Classical Heisenberg spins on the rectangular lattice, with J₁, J₂, J₄, J₅ and J₇

The infinite rectangular lattice consists of the integer points (x, y), with metric R² = x² + 2y². Each site has a classical unit vector S in three dimensions, and H = Σ J Sᵢ·Sⱼ, counting each pair once, with couplings labelled by symmetry class.

class | R² | example | pairs per site
1 | 1 | (0,0) to (1,0) | 1
2 | 2 | (0,0) to (0,1) | 1
4 | 4 | (0,0) to (2,0) | 1
5 | 6 | (0,0) to (2,1) | 2
7 | 9 | (0,0) to (1,2) | 2

Bound the ground-state energy per site, E₀, for (J₁, J₂, J₄, J₅, J₇) = (20, −6, 1, −3, 2), (10, 3, 2, 1, −1), (−20, 7, 5, 4, 1) and (−8, −3, 2, −1, −1).

Decimal bounds are rounded outwards (lower ones down, upper ones up). Gaps come from the printed bounds.

The Luttinger–Tisza method relaxes |S| = 1 on every site to ⟨|S|²⟩ = 1 on average. The energy is then a quadratic form in Fourier modes, so E₀ ≥ min λ(k), where λ is Λ = ½ Σ J e^(ik·r), summed over the separations r. Here k·r = ux + vy.
Λ = J₁ cos u + J₂ cos v + J₄ cos 2u + 2J₅ cos 2u cos v + 2J₇ cos u cos 2v

Symmetric points of the zone give:
k₁ = (0°, 0°): J₁ + J₂ + J₄ + 2J₅ + 2J₇
k₂ = (180°, 0°): J₂ + J₄ + 2J₅ − J₁ − 2J₇
k₃ = (0°, 180°): J₁ − J₂ + J₄ − 2J₅ + 2J₇
k₄ = (180°, 180°): J₄ − J₁ − J₂ − 2J₅ − 2J₇

For (20, −6, 1, −3, 2), in terms of each class's mean C = ⟨Sᵢ·Sⱼ⟩, the energy per site is E = 20C₁ − 6C₂ + C₄ − 6C₅ + 4C₇ ≥ −37. A squared sum of the spins a, b, c, … of a cluster is never negative, and averaging it over the cluster's symmetry images constrains these means. Brackets give the classes of its pairs. Elaborate squares can do better than simple ones, but are listed only where they match the best bound from λ.
On the triangle a (0,0), b (2,0), c (1,2) [ab in class 4; ac, bc in 7], ⟨|a + b + 2c|²⟩ = 6 + 2C₄ + 8C₇, so L₁ = 3 + C₄ + 4C₇ ≥ 0. So E + 35 = L₁ + 20(1 + C₁) + 6(1 − C₂) + 6(1 − C₅) ≥ 0.
In floating point, λ = 13, −35, 37, −11 at the symmetric points. The least found is −35, at k₂.
Collinear spins at azimuth k·r on the site at r, with k = (180°, 0°), all at polar angle 90° (as whenever none is given), have C = (−1, 1, 1, 1, −1) and E = −35. So E₀ = −35. Relative to the size of the upper bound, the gaps were 5.7% (bonds) and 0 (squares). The lower bound used only ⟨|S|²⟩ = 1, so it holds for every mode. The uniform mode has eigenvalue 13, so at magnetization M, E ≥ −35 + 48M², and a field h ≥ 96, which adds −hM, saturates the spins.

For (10, 3, 2, 1, −1), E = 10C₁ + 3C₂ + 2C₄ + 2C₅ − 2C₇ ≥ −19.
On the rectangle a (0,0), b (2,0), c (0,1), d (2,1) [ac, bd in 2; ab, cd in 4; ad, bc in 5], ⟨|a + b + c + d|²⟩ = 4 + 4C₂ + 4C₄ + 4C₅, so L₂ = 1 + C₂ + C₄ + C₅ ≥ 0. So E + 15 = 2L₂ + 10(1 + C₁) + (1 + C₂) + 2(1 − C₇) ≥ 0.
Here λ = 15, −1, 5, −11 at the symmetric points. A numerical search suggests the line k = (180°, q). Along it, with t = cos q, λ = 4t² + 5t − 10, which is least at t = −5/8, where it is −185/16. The least found is −11.5625, at k = (180°, 128.7°). A grid of N steps along each reciprocal period misses at most B(2π/N)²/8, where B sums bounds on Λ's second derivatives in those phases. With B = 41, the grids N = 8, 64, 8192 (refined only where needed, in interval arithmetic) have the least λ = −11.5355, −11.5621, −11.5625, and so prove E₀ ≥ −14.7, −11.612, −11.5626.
Coplanar spins with k = (180°, 128.7°) have C = (−1, −0.62524, 1, −0.62524, 0.21814) and E ≤ −11.5624. So −11.5626 ≤ E₀ ≤ −11.5624. The gaps were 64% (bonds), 30% (squares) and 0.0017% (Luttinger–Tisza, all from the grid and rounding).

For (−20, 7, 5, 4, 1), E = −20C₁ + 7C₂ + 5C₄ + 8C₅ + 2C₇ ≥ −42.
On a (1,−1), b (0,0), c (1,0), d (2,0), e (0,1), f (2,1) [bc, cd in 1; ac, be, df in 2; ab, ad, ce, cf in a further class 3, with R² = 3; bd, ef in 4; bf, de in 5; ae, af in 7], ⟨|a + 3b − 3c + 3d + e + f|²⟩ = 30 − 36C₁ + 6C₂ + 20C₄ + 12C₅ + 4C₇, so L₃ = 15 − 18C₁ + 3C₂ + 10C₄ + 6C₅ + 2C₇ ≥ 0. So E + 28 = L₃ + 2(1 − C₁) + 4(1 + C₂) + 5(1 − C₄) + 2(1 + C₅) ≥ 0.
Here λ = 2, 38, −28, 8 at the symmetric points. The least found is −28, at k₃.
Collinear spins with k = (0°, 180°) have C = (1, −1, 1, −1, 1) and E = −28. So E₀ = −28. The gaps were 50% (bonds) and 0 (squares).

For (−8, −3, 2, −1, −1), E = −8C₁ − 3C₂ + 2C₄ − 2C₅ − 2C₇ ≥ −17.
On (0,0), (1,0), (2,0) [ab, bc in 1; ac in 4], ⟨|2b − a − c|²⟩ = 6 − 8C₁ + 2C₄, so L₄ = 3 − 4C₁ + C₄ ≥ 0. So E + 13 = 2L₄ + 3(1 − C₂) + 2(1 − C₅) + 2(1 − C₇) ≥ 0.
Here λ = −13, 7, −3, 17 at the symmetric points. The least found is −13, at k₁.
Collinear spins with k = (0°, 0°) have C = (1, 1, 1, 1, 1) and E = −13. So E₀ = −13. The gaps were 31% (bonds) and 0 (squares).